Two fermions and an impurity in a one-dimensional trap

Two identical fermions A of mass 2 and an atom B of mass 1 move on a continuous line, each in a harmonic trap with ħ = ω = 1. Pairs repel by gδ(x − x′), with g(AB) = 0.5. E is the lowest level of odd parity of the internal motion, without the centre of mass's ½.

Bounds are rounded outwards (lower ones down, upper ones up). Gaps come from the printed numbers.

In mass-scaled coordinates this is a plane oscillator, where a pair of reduced mass μ makes a δ line of strength γ = g√μ: 0.5√(2/3) = 0.40825 for AB. Each ordering fills a wedge of angle φ, with cos²φ = 1 × (2/3)/2² = 1/6 (65.905°) for AAB and cos²φ = (2/3) × (2/3)/1² = 4/9 (48.190°) for ABA. Free levels are 2, 4, 4, 6, 6, 6, 8, 8, …, and hard cores on all three pairs give 1 + 180°/65.905° in AAB, so 2 ≤ E ≤ 3.732.

In the free state with (0, 1) quanta along and across AA, √π V = 2 × 0.40825 × 5/6 ≈ 0.680, so first order estimates 2 + 0.680/√π = 2.384.

Weinstein weakens each line by letting it act on only n Hermite modes. With G their free resolvent, each negative eigenvalue of 1/γ + G(ε) is a level lifted above ε. Take ε = 2.34 and the mode x exp(−x²/2), which leaves 0.84 for the motion across. On one line G = Γ(−0.17)/2Γ(0.33) = −1.2300. Between lines whose directions differ by θ, √π G = Σⱼ C(2j, j) 4⁻ʲ cos²ʲ⁻¹θ (cos²θ − 2j sin²θ)/(2j + 2 − ε):
AB and the other AB, θ = 180° − 48.190°: −√(4/9) × [−1/0.34 − (1/3)/1.66 − (8/27)/3.66 − (130/729)/5.66 − (70/729)/7.66 + …], so the whole series gives G = 1.2321.
On the normalized difference of the AB modes, 1/γ + G = 2.4495 − 1.2300 − 1.2321 ≈ −0.013. Of one free level under 2.34, none can stay, so E ≥ 2.34. At 2.39, 0.346 lifts zero of one, too few.

Rayleigh–Ritz with polynomials in each wedge's polar coordinates gives upper bounds. Gaps are relative to the shift from 2, about 0.342.
n | trial functions | lower | upper | gap | time
1 | 4 | 2.341 | 2.363 | 6.4% | 40 ms
2 | 12 | 2.34218 | 2.34252 | 0.099% | 50 ms
4 | 40 | 2.342264 | 2.342279 | 0.0044% | 50 ms
8 | 84 | 2.3422763 | 2.3422786 | 0.00067% | 70 ms
16 | 180 | 2.34227815 | 2.34227852 | 0.00011% | 0.13 s
So 2.34227815 ≤ E ≤ 2.34227852.

The same methods enclose the other low levels of this symmetry.
level | free | bounds (lower at n = 8) | all cores hard
second | 4 | [4.025399, 4.025400] | 1 + 180°/48.190° ≈ 4.735 in ABA
third | 4 | [4.303072, 4.303079] | 3 + 180°/65.905° ≈ 5.731 in AAB
fourth | 6 | [6.020790, 6.020791] | 1 + 360°/65.905° ≈ 6.462 in AAB
fifth | 6 | [6.054312, 6.054313] | 3 + 180°/48.190° ≈ 6.735 in ABA
sixth | 6 | [6.277911, 6.277923] | 5 + 180°/65.905° ≈ 7.731 in AAB

Scaling all couplings:
g(AB) | lower at n = 16 | upper
0.05 | 2.0379493 | 2.0379494
0.25 | 2.1812238 | 2.1812239
1 | 2.6112789 | 2.6112808
5 | 3.4339166 | 3.4339258